Carrying a lower bound's operators from one geometry to the next: three Zn–H σ bonds of ZnH₄²⁻ with its Zn–H5 bond stretched to 2.05 Å

ZnH₄²⁻, tetrahedral at the metal, with its Zn–H5 bond stretched from 1.58 to 2.05 Å. Bond lengths in Å: Zn–H3, Zn–H4 1.58. We keep 6 electrons in 6 delocalized RHF/def2-SVP orbitals, named by their main parts, and freeze the other 30. Filled in the mean field: 1 = σ(Zn–H3) + σ(Zn–H4) + σ(Zn–H5), 2 = σ(Zn–H3) − σ(Zn–H4), 3 = σ(Zn–H5). Empty: 4 = σ*(Zn–H5), 5 = σ*(Zn–H5) − σ*(Zn–H3) − σ*(Zn–H4), 6 = σ*(Zn–H3) − σ*(Zn–H4).

Let a_p and b_p remove an up and a down electron from orbital p, and E_pq = a_p†a_q + b_p†b_q. Then H = Σ h_pq E_pq + ½ Σ (pq|rs) (E_pq E_rs − δ_qr E_ps) is defined by these rounded integrals, with h_pq = h_qp and (pq|rs) = (qp|rs) = (rs|pq). Any others are set to zero. That can drop small repulsion integrals. With that and the rounding, this H is only a model of the active space. Energies are in millihartree.
h11 = −1368, h22 = −1266, h33 = −1167, h44 = −857, h55 = −731, h66 = −656, h13 = 27, h14 = −28, h15 = −23, h26 = 89, h34 = 6, h35 = 42, h45 = 56
(11|11) = 342, (11|22) = 349, (11|33) = 233, (11|44) = 279, (11|55) = 355, (11|66) = 327, (22|22) = 370, (22|33) = 205, (22|44) = 254, (22|55) = 360, (22|66) = 339, (33|33) = 436, (33|44) = 372, (33|55) = 219, (33|66) = 236, (44|44) = 394, (44|55) = 276, (44|66) = 290, (55|55) = 401, (55|66) = 345, (66|66) = 362
(12|12) = 141, (13|13) = 47, (14|14) = 28, (15|15) = 52, (16|16) = 41, (23|23) = 19, (24|24) = 13, (25|25) = 62, (26|26) = 57, (34|34) = 77, (35|35) = 12, (36|36) = 12, (45|45) = 25, (46|46) = 29, (56|56) = 78
(11|13) = −41, (11|14) = −2, (11|15) = 21, (11|26) = −48, (11|34) = 22, (11|35) = −14, (11|45) = −26, (22|13) = −56, (22|14) = −11, (22|15) = 44, (22|26) = −61, (22|34) = 32, (22|35) = −20, (22|45) = −31, (33|13) = 76, (33|14) = −5, (33|15) = −4, (33|26) = 8, (33|34) = −94, (33|35) = −13, (33|45) = 19, (44|13) = 43, (44|14) = 19, (44|15) = −12, (44|26) = 11, (44|34) = −43, (44|35) = −10, (44|45) = 4, (55|13) = −54, (55|14) = −11, (55|15) = 16, (55|26) = −58, (55|34) = 32, (55|35) = −9, (55|45) = −20, (66|13) = −31, (66|14) = 3, (66|15) = 35, (66|26) = −34, (66|34) = 30, (66|35) = −14, (66|45) = −19
(12|16) = −42, (12|23) = −50, (12|24) = −24, (12|25) = 77, (12|36) = 31, (12|46) = 45, (12|56) = −95, (13|14) = 8, (13|15) = −12, (13|26) = 27, (13|34) = −38, (13|45) = 14, (14|15) = −12, (14|26) = 19, (14|34) = 18, (14|35) = 5, (14|45) = −8, (15|26) = −38, (15|34) = 5, (15|35) = −19, (15|45) = −14, (16|23) = 19, (16|24) = 18, (16|25) = −41, (16|36) = −11, (16|46) = −6, (16|56) = 42, (23|24) = 12, (23|25) = −29, (23|36) = −9, (23|46) = −12, (23|56) = 35, (24|25) = −18, (24|36) = −4, (24|56) = 21, (25|36) = 21, (25|46) = 25, (25|56) = −63, (26|34) = −6, (26|35) = 16, (26|45) = 19, (34|35) = 10, (34|45) = −15, (35|45) = 9, (36|46) = 16, (36|56) = −22, (46|56) = −29

E₀ is the lowest energy of this finite-basis H for 6 electrons with total spin 0. ⟨H⟩ is linear in the moments γ_pq = ⟨E_pq⟩ and Γ(pq|rs) = ⟨E_pq E_rs⟩ − δ_qr γ_ps, the spin-free one- and two-electron reduced density matrices (RDMs). As H is real, we can take the state to be real, with γ_pq = γ_qp and Γ(pq|rs) = Γ(rs|pq) = Γ(qp|sr). Minimizing ⟨H⟩ over all values of the moments that meet a chosen set of necessary conditions is a semidefinite program, and gives a lower bound (the variational 2-RDM method, or bootstrap).

Our operators are the excitations E_pq, the triplet excitations M_pq = √6 b_p†a_q, the singlet pairs S_pq = b_q a_p + b_p a_q, the triplet pairs T_pq = √6 a_q a_p, the hole pairs S† and T†, and c_p = √2 a_p and c†. The square roots only clear fractions. Averaging a state over all directions of its spin leaves γ and Γ unchanged, so we always do so, for trial states too. Then γ and Γ determine the averages of our operators' products. Normal ordering gives
⟨E_pq†E_rs⟩ = δ_pr γ_qs + Γ(qp|rs)
⟨M_pq†M_rs⟩ = 3δ_pr γ_qs − Γ(qp|rs) − 2Γ(qs|rp)
⟨T_pq†T_rs⟩ = Γ(pr|qs) − Γ(ps|qr)
For holes, add 2δ_pq w_rs + 2δ_rs w_pq − δ_ps w_rq − δ_rq w_ps to each Γ(pq|rs), where w = δ − γ.

The N-representability conditions that we impose are:
- Sum rules, two for the number of electrons and one for the total spin: Σ γ_pp = 6, Σ_r Γ(pq|rr) = 5γ_pq and Σ_r Γ(pr|rq) = −γ_pq.
- Box bounds: 0 ≤ γ_pp ≤ 2, 0 ≤ Γ(pp|qq) ≤ 4, and any other γ is within ±1 and Γ within ±2.
- ⟨A†A⟩ ≥ 0 for each single operator A above.
- The square O†O has ⟨O†O⟩ ≥ 0 for every real combination O of the operators in a chosen basis, so that their moment matrix ⟨A†B⟩ is positive semidefinite. It has a block for each type of operator, and the constant 1 counts as type E. Complete blocks give the P (S, T), Q (S†, T†) and G (E, M) conditions.

This H is small enough to diagonalize, so we do that first. To make a trial state, we take the main kets of the exact lowest state, and optimize and round their amplitudes. This trial state, which we don't normalize, gives an upper bound. In its kets, pq creates the singlet pair a_p†b_q† + a_q†b_p†, and pp creates a_p†b_p†.
ψ = 500|11 22 33⟩ − 38|11 22 44⟩ − 23|11 33 55⟩ − 21|11 33 66⟩ − 17|22 33 55⟩ − 15|12 33 56⟩ − 13|22 33 66⟩ − 10|22 33 44⟩ + 9|13 22 44⟩ + 8|11 33 45⟩ + 8|12 33 46⟩ − 7|13 22 55⟩ + 6|11 23 56⟩ + 5|22 33 45⟩ + 4|11 22 34⟩ − 4|11 22 45⟩ − 4|11 22 55⟩ − 4|11 33 44⟩ − 4|13 22 66⟩ − 3|11 22 66⟩ + 3|14 22 33⟩ − 2|11 23 46⟩ − 2|11 25 36⟩ + 2|11 44 55⟩ + 2|13 22 45⟩ + 2|33 55 66⟩ + |12 44 56⟩
Its energy is U ≈ −3744.223, and its correlation energy, counted from its first ket, is 24. The orbitals hold 1.99, 1.99, 1.99, 0.02, 0.01 and 0.01 electrons, each rounded separately. By the gap we mean U minus the lower bound, and by a gain or loss a rise or fall of the lower bound. We also solve with complete blocks beforehand, and use that bound and E₀ to judge our progress and decide when to stop.

We start from 36 operators, and add 24 by a quick search that, after each solve, takes the candidate with the highest estimated gain per operator. That gives this basis:
Complete blocks: S†, T†
Block E: E16, E25, E36, E46, E52, E64, E65
Block S: all but S13, S14, S23 and S36
The bound is then −3760.75.

At each step we look for single operators or small groups that would rule out the current minimizer, and shortlist them, mainly by cheap estimates that use ψ. We try each candidate by solving again, and keep the one that raises the bound most per operator. Those that we show or work through are picked afterwards: the winner, and a sample that favours large gains and violations. Choices are made before rounding, and ties or very near ties are broken arbitrarily. Gains, losses and computed bounds follow from the rounded gaps, so a very small gain or loss shows as zero. Moments, matrix entries, weights and other diagnostics are each rounded from unrounded values, so they can disagree in the last digits, or show as zero when small. Numbers are computed in floating point unless they are called proved. Proved bounds are rounded outwards, and the windows between them come from the printed numbers, as do percentages. By the minimizer we mean the optimal moments, taken near their analytic centre if they aren't unique.

In tables, O combines the new operators, and perhaps some already in the basis, so that its square has a negative average at the minimizer.

Steps 1 to 11, showing only what we keep:
step | gap | add | O | ⟨O†O⟩ | in ψ | gain
1 | 16.53 | S14 | S14 − 0.9 S55 | −0.29 | 0.026 | 1.33
2 | 15.20 | S13 | S44 − 0.7 S55 + 0.1 S13 + 0.1 S33 | −0.025 | 0.010 | 1.36
3 | 13.84 | S23 | S56 − 0.1 S12 + 0.1 S23 | −0.015 | 0.014 | 1.85
4 | 11.99 | E56 | E16 + E56 | −0.23 | 0.019 | 0.85
5 | 11.14 | M56, M65 | M56 + M65 | −0.071 | 0.0071 | 1.44
6 | 9.70 | M12, M21 | M12 + 0.8 M21 | −0.042 | 0.0071 | 0.97
7 | 8.73 | E42 | E36 + 0.1 E42 + 0.1 E52 | −0.021 | 0.034 | 0.39
8 | 8.34 | M46 | M56 − 0.9 M46 + 0.9 M65 | −0.030 | 0.0086 | 0.56
9 | 7.78 | E21 | E21 + E46 + 0.6 E36 | −0.029 | 0.022 | 0.38
10 | 7.40 | S36 | S36 + 0.9 S25 − 0.5 S56 | −0.011 | 0.012 | 0.31
11 | 7.09 | M23 | M12 + M21 − 0.8 M23 | −0.030 | 0.018 | 0.42

The dual solution is a certificate: it writes ⟨H⟩ as the bound plus nonnegative terms, such as weighted squares. A term's slack is its value in ψ, so the slacks add up to the gap and show where the bound, or ψ, falls short. In a tight certificate, an operator's square can therefore have a large weight only if the operator nearly annihilates ψ. A certificate's split into squares isn't unique, so squares that we quote in different places can come from different splits.

Step 12. The gap is 6.67. We try 20 candidates, and show 4.
Terms with most slack, taking at most one from each block: the square of E36 − 0.46 E16 + 0.3 E46 + 0.24 E21 + … with weight 43 has 0.8; the square of M44 with weight 76 has 0.5; the square of T25† + 0.53 T12† − 0.45 T24† + 0.35 T23† + … with weight 15 has 0.5.
The off-diagonal moments that lower the minimizer's energy most, relative to ψ, are Γ(33|34) = 0.050 (0.015 in ψ; coefficient −188 in ⟨H⟩, counting every term with this moment), Γ(25|36) = −0.16 (−0.04 in ψ; coefficient 42 in ⟨H⟩) and Γ(24|56) = −0.11 (0.00 in ψ; coefficient 42 in ⟨H⟩).
Gains from some candidates: E23 → 0.08; E26 and E62 → 0.39; M24 → 0.20; T25 and T46 → 0.18.
A larger group can help where its members can't. So when progress is slow, we may also add many of a block's operators at once, and repeatedly drop those that the certificate needs least. Of the groups along the way that are small enough for one step (never over 14) and keep over 15% of the gain that the pruning starts with, we take the one that gains most per operator. Blocks that are hardly violated or lack fewer than four operators are left out. A dash means that the operators added gain too little to be worth pruning, or that pruning left no such group.
block | lowest eigenvalue if complete | missing operators | gain from all | group left by pruning | its gain | per operator
E | −0.12 | 27 | 2.69 | E26, E62, E63 | 0.53 | 0.18
M | −0.14 | 30 | 3.91 | M11, M14, M22, M33, M45, M55, M66 | 1.50 | 0.21
T | −0.21 | 15 | 0.36 | – | – | –
We keep M11, M14, M22, M33, M45, M55 and M66.

Steps 13 to 15, showing only what we keep:
step | gap | add | O | ⟨O†O⟩ | in ψ | gain
13 | 5.17 | M26, M35, M51, M62 | M26 − 0.8 M45 + 0.5 M35 + 0.1 M51 − 0.1 M62 | −0.13 | 0.066 | 0.68
14 | 4.49 | M53 | M26 − 0.5 M14 − 0.06 M53 − 0.04 M62 + 0.03 M51 | −0.016 | 0.014 | 0.24
15 | 4.25 | M13, M31 | M13 + 0.9 M33 + 0.7 M31 | −0.027 | 0.014 | 0.42

If a square averages to −v at the minimizer, forcing it up to zero should raise the bound by about kv²/2, where k is its stiffness. A new operator often gains more than that, since it allows other squares too. One extra solve gives the stiffness of every square: 1/k = gᵀ(∇²Φ)⁻¹g, where g is the gradient of that average with respect to the independent moments, and Φ = −μ Σ log det is the interior-point solver's barrier, summed over the blocks and scalar inequalities, at the central path's point with μ = gap/200.

Step 16. The gap is 3.83. We try 21 candidates, and show 9.
Slack in each block or other part of the certificate, leaving out any that rounds to zero: E 0.80, M 1.03, S 0.78, S† 0.84, T† 0.38.
Terms with most slack: the square of E36 − 0.55 E16 + 0.2 E46 + 0.12 E21 + … with weight 43 has 0.5; the square of M33 + 0.8 M66 + 0.53 M26 − 0.36 M45 + … with weight 18 has 0.5; the square of S15† + 0.72 S34† − 0.64 S33† − 0.46 S35† + … with weight 45 has 0.27.
Off the diagonal, the energy is lowered most by Γ(25|36) = −0.12 (−0.04 in ψ; coefficient 42 in ⟨H⟩), Γ(14|26) = −0.09 (−0.03 in ψ; coefficient 38 in ⟨H⟩), Γ(16|25) = 0.085 (0.059 in ψ; coefficient −82 in ⟨H⟩) and Γ(15|15) = −0.098 (−0.067 in ψ; coefficient 52 in ⟨H⟩).
add | lowest eigenvector of the enlarged matrix | eigenvalue −v | eigenvector's square in ψ | k | kv²/2 | gain
E12 | 0.6 E12 + 0.6 E46 − 0.4 E16 − 0.3 E56 + … | −0.0027 | 0.0055 | 3600 | 0.01 | 0.03
E63 | 0.8 E25 − 0.4 E16 + 0.3 E36 + 0.06 E63 + … | −0.0043 | 0.0070 | 4700 | 0.04 | 0.07
M15 | 0.6 M15 − 0.6 M26 − 0.3 M35 + 0.2 M45 + … | −0.013 | 0.010 | 830 | 0.07 | 0.11
M16 | 0.6 M56 + 0.6 M65 − 0.4 M46 + 0.3 M16 + … | −0.0015 | 0.0030 | 5400 | 0.01 | 0.01
M24 | 0.6 M65 + 0.6 M56 − 0.3 M46 + 0.2 M24 + … | −0.0016 | 0.0017 | 3900 | <0.01 | 0.02
M36 | 0.7 M12 + 0.6 M21 − 0.3 M23 − 0.2 M36 + … | −0.00085 | 0.0043 | 5900 | <0.01 | 0.01
M41 | 0.5 M55 − 0.5 M26 + 0.4 M13 + 0.015 M41 + … | −0.00093 | 0.018 | 3900 | <0.01 | 0.02
M43 | 0.7 M26 + 0.6 M35 − 0.2 M13 − 0.04 M43 + … | −0.0061 | 0.013 | 3800 | 0.07 | 0.10
M54 | 0.6 M55 + 0.5 M66 − 0.4 M45 − 0.3 M54 + … | −0.0017 | 0.0045 | 5700 | 0.01 | 0.07
We keep M15. Since M15 puts an electron into the nearly full orbital 1, it nearly annihilates ψ, and its square averages to only 0.014 there.

With 28 operators added, the gap is 3.72. We stop here to keep the program small. The gap misses our target of 3.16 by a factor of about 1.18, so we loosen our target for the next geometry by that factor. We try removing each operator in turn, and drop E56, E65, T23†, T45†, T46† and T56†, which add little. The gap is then 3.81.

The sum-of-squares certificate for the conditions that we chose, rounded to rational numbers and verified in exact arithmetic, proves E₀ ≥ −3748.04. These are some of its main squares:
weight | operator | slack
317 | S12† − 0.27 S23† + 0.17 S25† − 0.17 S16† + … | 0.09
137 | S33† + 0.47 S13† − 0.42 S34† + 0.17 S11† + … | 0.17
84 | S22† + 0.88 S11† − 0.55 S13† − 0.15 S26† + … | 0.12
77 | S44 − 0.41 S34 − 0.1 S35 + 0.09 S33 + … | 0.12
Since S12† puts an electron into the nearly full orbital 1, it nearly annihilates ψ, and its square averages to only 0.0091 there.
To see why S44 and S33 go together, note that S44|11 22 44⟩ = S33|11 22 33⟩. These kets have amplitudes −38 and 500 in ψ, so they cancel in S44 + 0.076 S33. Its square averages to 0.0045 in ψ, against 0.027 for S44 alone.

With the trial state, we have proved −3748.04 ≤ E₀ ≤ −3744.22, a window of 3.82, or 16% of ψ's correlation energy. Our earlier diagonalization gave E₀ ≈ −3744.50, so the lower bound is off by 3.54 and the upper by 0.28.

The next geometry: three Zn–H σ bonds of ZnH₄²⁻ with its Zn–H5 bond stretched to 2.35 Å. The orbitals are now 1 = σ(Zn–H3) + σ(Zn–H4), 2 = σ(Zn–H3) − σ(Zn–H4), 3 = σ(Zn–H5), 4 = σ*(Zn–H5), 5 = σ*(Zn–H5) − σ*(Zn–H3) − σ*(Zn–H4), 6 = σ*(Zn–H3) − σ*(Zn–H4). We number each geometry's orbitals to match the last as well as we can, by their names, integrals and mean-field density, and carry each operator over by those numbers. H now has these integrals:
h11 = −1352, h22 = −1252, h33 = −1092, h44 = −874, h55 = −721, h66 = −632, h13 = 30, h14 = −26, h15 = −28, h26 = 93, h34 = −6, h35 = 31, h45 = 54
(11|11) = 358, (11|22) = 359, (11|33) = 196, (11|44) = 268, (11|55) = 367, (11|66) = 332, (22|22) = 371, (22|33) = 181, (22|44) = 251, (22|55) = 364, (22|66) = 340, (33|33) = 455, (33|44) = 344, (33|55) = 192, (33|66) = 211, (44|44) = 373, (44|55) = 274, (44|66) = 287, (55|55) = 406, (55|66) = 347, (66|66) = 362
(12|12) = 150, (13|13) = 23, (14|14) = 25, (15|15) = 56, (16|16) = 43, (23|23) = 9, (24|24) = 12, (25|25) = 64, (26|26) = 57, (34|34) = 69, (35|35) = 7, (36|36) = 7, (45|45) = 23, (46|46) = 27, (56|56) = 82
(11|13) = −38, (11|14) = −7, (11|15) = 25, (11|26) = −53, (11|34) = 28, (11|35) = −11, (11|45) = −24, (22|13) = −43, (22|14) = −14, (22|15) = 46, (22|26) = −62, (22|34) = 31, (22|35) = −16, (22|45) = −26, (33|13) = 57, (33|14) = 7, (33|15) = −4, (33|26) = 11, (33|34) = −94, (33|35) = −8, (33|45) = 12, (44|13) = 24, (44|14) = 27, (44|15) = −13, (44|26) = 13, (44|34) = −19, (44|35) = −4, (44|45) = −2, (55|13) = −42, (55|14) = −15, (55|15) = 19, (55|26) = −61, (55|34) = 33, (55|35) = −8, (55|45) = −17, (66|13) = −25, (66|15) = 36, (66|26) = −34, (66|34) = 32, (66|35) = −10, (66|45) = −17
(12|16) = −47, (12|23) = −36, (12|24) = −23, (12|25) = 81, (12|36) = 24, (12|46) = 41, (12|56) = −101, (13|14) = 10, (13|15) = −9, (13|26) = 19, (13|34) = −23, (13|45) = 6, (14|15) = −12, (14|26) = 19, (14|34) = 12, (14|35) = 2, (14|45) = −9, (15|26) = −41, (15|35) = −14, (15|45) = −14, (16|23) = 14, (16|24) = 17, (16|25) = −44, (16|36) = −8, (16|46) = −6, (16|56) = 45, (23|24) = 8, (23|25) = −21, (23|36) = −5, (23|46) = −7, (23|56) = 25, (24|25) = −17, (24|36) = −2, (24|46) = 2, (24|56) = 20, (25|36) = 15, (25|46) = 22, (25|56) = −66, (26|34) = −3, (26|35) = 12, (26|45) = 16, (34|35) = 7, (34|45) = −9, (35|45) = 7, (36|46) = 12, (36|56) = −17, (46|56) = −27

As before, we first diagonalize H, solve with complete blocks, and make a trial state:
ψ = 500|11 22 33⟩ − 38|11 22 44⟩ − 24|11 33 55⟩ − 21|11 33 66⟩ − 19|22 33 55⟩ − 17|12 33 56⟩ − 13|22 33 66⟩ − 9|22 33 44⟩ + 8|11 33 45⟩ + 8|12 33 46⟩ + 7|13 22 44⟩ + 6|11 22 34⟩ − 6|13 22 55⟩ + 6|22 33 45⟩ + 5|11 23 56⟩ − 4|11 33 44⟩ + 4|14 22 33⟩ − 3|11 22 45⟩ − 3|13 22 66⟩ − 2|11 22 55⟩ + 2|11 44 55⟩ + 2|11 44 66⟩ + 2|22 44 55⟩ + 2|33 55 66⟩ − |11 25 36⟩ + |12 44 56⟩ − |15 26 33⟩
Its energy is U ≈ −3651.449, and its correlation energy, counted from its first ket, is 23. The orbitals hold 1.99, 1.99, 1.99, 0.02, 0.01 and 0.01 electrons, each rounded separately.

With the same 82 operators, the bound is −3656.12 and the gap is 4.67. This is what removing some of them would lose, for the last H and for this one:
operator | loss before | loss now
S12 | 2.06 | 2.89
S46 | 4.96 | 3.33
S11† | 6.16 | 5.63
S26† | 2.98 | 1.96
S55† | 3.07 | 2.93
T15† | 0.87 | 0.38
T16† | 1.03 | 0.92

Step 1. The gap is 4.67. We try 30 candidates, and show 9.
(a) The minimizer has Γ(15|34) = 0.44 (0.00 in ψ; coefficient 0 in ⟨H⟩), Γ(14|35) = −0.42 (0.00 in ψ; coefficient 4 in ⟨H⟩), Γ(11|33) = 3.95, Γ(13|31) = −1.97, Γ(44|55) = 0.02 and Γ(45|54) = −0.01. For O = T45 + 0.1 T13,
⟨O†O⟩ = [Γ(44|55) − Γ(45|54)] + 0.01[Γ(11|33) − Γ(13|31)] + 0.2[Γ(14|35) − Γ(15|34)] = 0.030 + 0.059 − 0.172 = −0.083, against 0.059 in ψ.
Adding T13 and T45 would give the enlarged matrix the lowest eigenvalue −0.091, whose eigenvector's square has stiffness 26, which suggests a gain of 0.11. They gain 0.19.
(b) The minimizer has Γ(23|46) = 0.010 (−0.001 in ψ; coefficient −14 in ⟨H⟩) and Γ(46|64) = −0.010 (0.001 in ψ; coefficient 27 in ⟨H⟩). For A = E64, B = E23 and C = E25,
⟨A†A⟩ = γ44 + Γ(46|64) = 0.0083
⟨A†B⟩ = Γ(23|46) = 0.0097, ⟨B†B⟩ = γ33 + Γ(23|32) = 0.0111
⟨A†C⟩ = Γ(25|46) = −0.0071, ⟨B†C⟩ = γ35 + Γ(23|52) = −0.0006, ⟨C†C⟩ = γ55 + Γ(25|52) = 0.012
So O = A − 0.7B + 0.5C has ⟨O†O⟩ = −0.0035, against 0.028 in ψ.
Adding E23 would give eigenvalue −0.0036 and stiffness 700, so we expect less than 0.01. It gains 0.03.
(c) The minimizer has Γ(15|34) = 0.44 (0.00 in ψ; coefficient 0 in ⟨H⟩). For A = M35 and B = M41,
⟨A†A⟩ = 3γ55 − 2Γ(33|55) − Γ(35|53) = 0.015
⟨A†B⟩ = −Γ(14|35) − 2Γ(15|34) = −0.47, ⟨B†B⟩ = 3γ11 − 2Γ(11|44) − Γ(14|41) = 5.94
So O = A + 0.1B has ⟨O†O⟩ = −0.020, against 0.061 in ψ.
Adding M41 would give eigenvalue −0.036 and stiffness 620, so we expect 0.40. It gains 0.46.
Gains from other candidates: E15 and E43 → 0.44; E34, E43 and E51 → 0.81; E65 → 0.17; M24 → 0.06; T23† → 0.12; T45† → 0.49.
We keep T45†. The new certificate has T45† in the square of T34† − 0.69 T13† − 0.21 T15† − 0.05 T45† + …, with weight 22, and its cross terms with T45† supply 1.4 of the coefficient 4 of Γ(14|35) in ⟨H⟩.

Step 2. The gap is 4.18. We try 31 candidates, and show 9.
(a) The minimizer has Γ(15|34) = 0.25 (0.00 in ψ; coefficient 0 in ⟨H⟩). For A = M35, B = M14, C = M41 and D = M53,
⟨A†A⟩ = 3γ55 − 2Γ(33|55) − Γ(35|53) = 0.0234
⟨A†B⟩ = −2Γ(13|54) − Γ(14|53) = −0.0007, ⟨B†B⟩ = 3γ44 − 2Γ(11|44) − Γ(14|41) = 0.038
⟨A†C⟩ = −Γ(14|35) − 2Γ(15|34) = −0.345, ⟨B†C⟩ = −3Γ(14|14) = 0.194, ⟨C†C⟩ = 3γ11 − 2Γ(11|44) − Γ(14|41) = 5.94
⟨A†D⟩ = −3Γ(35|35) = 0.024, ⟨B†D⟩ = −Γ(14|35) − 2Γ(15|34) = −0.345, ⟨C†D⟩ = −2Γ(13|54) − Γ(14|53) = 0.00, ⟨D†D⟩ = 3γ33 − 2Γ(33|55) − Γ(35|53) = 5.93
So O = A − 0.7B + 0.08C − 0.05D has ⟨O†O⟩ = −0.0076, against 0.040 in ψ.
Adding M41 would give eigenvalue −0.012 and stiffness 1200, so we expect 0.09. It gains 0.15.
(b) The minimizer has Γ(15|34) = 0.245 (0.00 in ψ; coefficient 0 in ⟨H⟩), γ33 = 1.98, γ44 = 0.018, γ55 = 0.016, Γ(15|43) = −0.004, Γ(15|51) = −0.001, Γ(34|34) = −0.16 and Γ(34|43) = −0.003. For O = E15 − 0.6 E34 − 0.2 E43,
⟨O†O⟩ = [γ55 + Γ(15|51)] + 0.36[γ44 + Γ(34|43)] + 0.04[γ33 + Γ(34|43)] − 1.2Γ(15|43) − 0.4Γ(15|34) + 0.24Γ(34|34) = 0.015 + 0.005 + 0.079 + 0.005 − 0.098 − 0.038 = −0.032, against 0.054 in ψ.
Adding E15, E34 and E43 would give eigenvalue −0.025 and stiffness 450, so we expect 0.14. They gain 0.13, though none of them helps alone.
Gains from other candidates: E12 → 0.06; E34, E43 and E51 → 0.36; E61 → 0.06; E65 → 0.11; M24 → 0.04; M43 → 0.06; T23† → 0.04.
We keep M41.

Step 3. The gap is 4.03. We try 41 candidates, and show 11.
Terms with most slack: the square of M35 + 0.78 M26 + 0.6 M33 − 0.57 M13 + … with weight 10 has 0.8; the square of E16 − 0.78 E36 − 0.31 E46 − 0.24 E21 + … with weight 24 has 0.35; the square of S15 + 0.73 S26 − 0.7 S35 + 0.43 S14 + … with weight 12 has 0.27.
(a) The minimizer has Γ(46|64) = −0.009 (0.001 in ψ; coefficient 27 in ⟨H⟩). For A = E21, B = E65 and C = E46,
⟨A†A⟩ = γ11 + Γ(12|21) = 0.009
⟨A†B⟩ = Γ(12|65) = 0.0132, ⟨B†B⟩ = γ55 + Γ(56|65) = 0.014
⟨A†C⟩ = Γ(12|46) = −0.0063, ⟨B†C⟩ = Γ(46|56) = −0.001, ⟨C†C⟩ = γ66 + Γ(46|64) = 0.005
So O = A − 0.7B + 0.6C has ⟨O†O⟩ = −0.0075, against 0.014 in ψ.
Adding E65 would give eigenvalue −0.0076 and stiffness 2200, so we expect 0.06. It gains 0.10.
(b) The minimizer has Γ(22|34) = 0.072 (0.043 in ψ; coefficient 62 in ⟨H⟩) and Γ(23|42) = −0.040 (−0.022 in ψ; coefficient 16 in ⟨H⟩). For A = T24† and B = T23†,
⟨A†A⟩ = 6 − 3γ22 − 3γ44 + Γ(22|44) − Γ(24|42) = 0.0097
⟨A†B⟩ = −3γ34 + Γ(22|34) − Γ(23|42) = 0.0193, ⟨B†B⟩ = 6 − 3γ22 − 3γ33 + Γ(22|33) − Γ(23|32) = 0.023
So O = A − 0.7B has ⟨O†O⟩ = −0.0061, against 0.041 in ψ.
Adding T23† would give eigenvalue −0.022 and stiffness 140, so we expect 0.03. It gains 0.06.
(c) The minimizer has Γ(13|62) = 0.014 (0.000 in ψ; coefficient 38 in ⟨H⟩) and Γ(44|66) = 0.021 (0.001 in ψ). For A = M12, B = M36 and C = M46,
⟨A†A⟩ = 3γ22 − 2Γ(11|22) − Γ(12|21) = 0.012
⟨A†B⟩ = −Γ(12|63) − 2Γ(13|62) = −0.017, ⟨B†B⟩ = 3γ66 − 2Γ(33|66) − Γ(36|63) = 0.022
⟨A†C⟩ = −Γ(12|64) − 2Γ(14|62) = 0.002, ⟨B†C⟩ = −2Γ(34|66) − Γ(36|64) = 0.012, ⟨C†C⟩ = 3γ66 − 2Γ(44|66) − Γ(46|64) = 0.007
So O = A + B − C has ⟨O†O⟩ = −0.021, against 0.049 in ψ.
Adding M36 would give eigenvalue −0.0089 and stiffness 580, so we expect 0.02. It gains 0.04.
Gains from other candidates: E15, E34 and E43 → 0.09; E24 → 0.03; E34, E43 and E51 → 0.25; E34 and E51 → 0.02; M34 → 0.08; M43 → 0.09; T16, T25 and T56 → 0.03; T46† → 0.03.
We keep E65. The new certificate has E65 in the square of E16 − 0.96 E21 + 0.83 E65 − 0.67 E46 + …, with weight 9.2, and its cross terms with E65 supply −10 of the coefficient −54 of Γ(46|56) in ⟨H⟩.

Steps 4 to 6, showing only what we keep:
step | gap | add | O | ⟨O†O⟩ | in ψ | gain
4 | 3.93 | M34, M43 | M34 − 0.5 M22 + 0.5 M35 − 0.1 M43 − 0.03 M62 | −0.014 | 0.012 | 0.20
5 | 3.73 | E34, E43, E51 | E34 + 0.1 E43 − 0.1 E51 | −0.025 | 0.022 | 0.38
6 | 3.35 | E63 | E25 + 0.3 E65 + 0.06 E63 + 0.05 E52 | −0.0033 | 0.0089 | 0.07

With 9 operators added, the gap is 3.28. We stop here, because the gap meets our loosened target of 3.28, though it misses the original one of 2.785. Complete blocks would leave 1.464. We try removing each operator in turn, and drop M41 and T45†, which add little. The gap is then 3.35.

The sum-of-squares certificate for the conditions that we chose, rounded to rational numbers and verified in exact arithmetic, proves E₀ ≥ −3654.80. These are some of its main squares:
weight | operator | slack
315 | S12† + 0.18 S25† − 0.17 S23† − 0.17 S16† + … | 0.10
225 | S56 − 0.32 S46 − 0.31 S25 + 0.2 S16 + … | 0.08
97 | S22† + 0.82 S11† + 0.39 S15† − 0.3 S13† + … | 0.07
65 | S55 + 0.83 S66 − 0.46 S45 + 0.1 S22 + … | 0.05
Note that S55|11 33 55⟩ = S22|11 22 33⟩. These kets have amplitudes −24 and 500 in ψ, so they cancel in S55 + 0.048 S22. Its square averages to 0.0070 in ψ, against 0.016 for S55 alone.

With the trial state, we have proved −3654.80 ≤ E₀ ≤ −3651.44, a window of 3.36, or 15% of ψ's correlation energy. Our earlier diagonalization gave E₀ ≈ −3651.66, so the lower bound is off by 3.14 and the upper by 0.22.

Here is a summary, with the gap that each H has if we give it the final basis, or complete blocks:
Zn–H5 in Å | gap at first | added | dropped | kept | gap then | with the final basis | with complete blocks
2.05 | 16.53 | 28 | 6 | 82 | 3.81 | 3.31 | 1.681
2.35 | 4.67 | 9 | 2 | 89 | 3.35 | 3.35 | 1.464